Cutting a C₂₀H₁₄ hydrocarbon with four hexagons into fragments: lower bounds in the extended Hubbard model

The molecule is C₂₀H₁₄, with the SMILES C=CC1=CC2=C3C(=CC4=CC=CC=C4C3=C1)C=CC2=C. Its 20 carbons, numbered in that order, have one π orbital each, and the 23 bonds are 1–2–…–16, 17–18–19–20, 3–16, 5–19, 6–15, 7–17 and 9–14. The Hamiltonian is H = −t Σ hᵢⱼ + U Σ nᵢ↑nᵢ↓ + V Σ (nᵢ − 1)(nⱼ − 1), where hᵢⱼ = Σσ (c†ᵢσ cⱼσ + h.c.) hops along a bond. Here t = 1, U = 8 and V = 1 on the bonds, so energies are in units of t.

We bound E₀, the lowest energy of this finite lattice model with 20 π electrons, using interacting pieces of at most six atoms.

Bounds are rounded outwards (lower ones down, upper ones up, after a tiny safety margin that can shift even round values). Gaps and percentages come from the printed numbers.

From above, the best determinant found, which breaks spin symmetry with |n↑ − n↓| up to 0.96, gives −6.358 and a matrix-product state of bond dimension 300 gives E₀ ≤ −8.087, with a hopping energy of −15.1. For a lower bound, put xᵢ = nᵢ − 1 and qᵢ = xᵢ²/2. Since Σxᵢ = 0, the on-site terms equal 8Σqᵢ. If H is cut into pieces, E₀ is at least the sum of their lowest eigenvalues, each taken over all electron numbers N and spins S (Anderson's bound).

Start with the bonds. Each term is shared equally among those of the 23 pieces that contain it. Like pieces share a row.

piece | how many | N, S | energy ≥
−h₁₂ + 8q₁ + 4q₂ + x₁x₂ | 1 | 2, 0 | −0.70157
−h₂₃ + 4q₂ + (8/3)q₃ + x₂x₃ | 11 | 2, 0 | −1.14875
−h₅₆ + (8/3)(q₅ + q₆) + x₅x₆ | 6 | 2, 0 | −1.33334
−h₁₀,₁₁ + 4(q₁₀ + q₁₁) + x₁₀x₁₁ | 4 | 2, 0 | −1.00001
−h₁₉,₂₀ + (8/3)q₁₉ + 8q₂₀ + x₁₉x₂₀ | 1 | 2, 0 | −0.78197

So E₀ ≥ −0.70157 − 11×1.14875 − 6×1.33334 − 4×1.00001 − 0.78197 = −26.11987. The pieces' ground states disagree: ⟨q₁₉⟩ is 0.066 in {19, 20} but 0.154 in {5, 19} (the trial state has 0.058). Moving a little of a term to the piece where it contributes the higher energy raises the sum.

The next table tunes the shares, then adds a free-electron piece that spans the whole graph (its minimum is −Σ|one-electron levels|), and then lets overlapping pieces trade terms Sᵢ·Sⱼ, xᵢxⱼ and longer hops that cancel in the sum. A piece that lies inside a larger one is dropped. A linking piece is a bond that those rings miss, with its neighbours if that makes at most six.

pieces | how many | atoms in each | equal | tuned | free piece | trades | gap/hopping energy | seconds
bonds | 23 | 2 | −26.12 | −25.62 | −20.70 | −20.70 | 84% | 5.4
stars (an atom and its neighbours) | 18 | 3–4 | −13.62 | −10.25 | −10.25 | −10.17 | 14% | 7.9
connected triples | 34 | 3 | −15.67 | −12.75 | −12.75 | −12.69 | 30% | 15
hexagons with linking pieces | 6 | 4–6 | −11.65 | −10.69 | −10.69 | −10.59 | 17% | 16
connected sets of four | 58 | 4 | −14.87 | −10.01 | −10.01 | −9.64 | 10% | 150
bonds with all their neighbours | 21 | 4–6 | −12.83 | −9.38 | −9.38 | −9.11 | 6.8% | 88

For the bonds with all their neighbours, the three steps remove 73%, 0% and 6% of the equal shares' gap. The stars end above the hexagons with linking pieces, although the latter have up to six atoms.

Here is a whole certificate on the hexagons with linking pieces, with the shares from the column “tuned” rounded. A piece's slack is its mean in the trial state less its bound.

piece | copies | N, S | energy ≥ | slack
−(h₁₂ + h₂₃) − 0.3(h₃₄ + h₃,₁₆) + 8(q₁ + q₂) + 6.4q₃ + 0.3q₄ + 0.1q₁₆ + x₁x₂ + x₂x₃ + x₃x₄ + x₃x₁₆ | 1 | 5, 1/2 | −1.040 | 0.074
−0.7(h₃₄ + h₃,₁₆) − (h₄₅ + h₁₅,₁₆) − 0.6h₅₆ − 0.4h₆,₁₅ + 1.6q₃ + 7.7q₄ + 4.7q₅ + 2.4q₆ + 3.1q₁₅ + 7.9q₁₆ + x₄x₅ + x₁₅x₁₆ + 0.7x₆x₁₅ | 1 | 6, 0 | −2.150 | 0.506
−0.4h₅₆ − 0.3h₅,₁₉ − 0.7h₆₇ − (h₇,₁₇ + h₁₇,₁₈) − 0.5h₁₈,₁₉ + 3.1q₅ + 3.7q₆ + 4.3q₇ + 8q₁₇ + 7.6q₁₈ − 0.5q₁₉ + x₅x₆ + x₇x₁₇ + x₁₇x₁₈ − 0.2(x₅x₁₉ + x₁₈x₁₉) + 0.1x₆x₇ | 1 | 5, 1/2 or 7, 1/2 | −1.747 | 0.549
−0.7h₅,₁₉ − 0.5h₁₈,₁₉ − h₁₉,₂₀ + 0.2q₅ + 0.4q₁₈ + 8.5q₁₉ + 8q₂₀ + 1.2(x₅x₁₉ + x₁₈x₁₉) + x₁₉x₂₀ | 1 | 4, 1 | −0.955 | 0.155
−0.3h₆₇ − 0.6h₆,₁₅ − (h₇₈ + h₈₉ + h₁₄,₁₅) − 0.5h₉,₁₄ + 1.9q₆ + 3.7q₇ + 8q₈ + 3.9q₉ + 5.4q₁₄ + 4.9q₁₅ + 0.9x₆x₇ + 0.3x₆x₁₅ + x₇x₈ + x₈x₉ + x₁₄x₁₅ + 1.1x₉x₁₄ | 1 | 6, 0 | −2.299 | 0.909
−(h₉,₁₀ + h₁₀,₁₁ + h₁₁,₁₂ + h₁₂,₁₃ + h₁₃,₁₄) − 0.5h₉,₁₄ + 4.1q₉ + 8(q₁₀ + q₁₁ + q₁₂ + q₁₃) + 2.6q₁₄ + x₉x₁₀ + x₁₀x₁₁ + x₁₁x₁₂ + x₁₂x₁₃ + x₁₃x₁₄ − 0.1x₉x₁₄ | 1 | 6, 0 | −2.503 | 0.414

So E₀ ≥ −1.040 − 2.150 − 1.747 − 0.955 − 2.299 − 2.503 = −10.694. The slacks add up to 2.607, which is this certificate's gap, and 35% of that lies in the piece on {6, 7, 8, 9, 14, 15}. The best entry in the table of all the cuts gives −9.11 ≤ E₀ ≤ −8.087.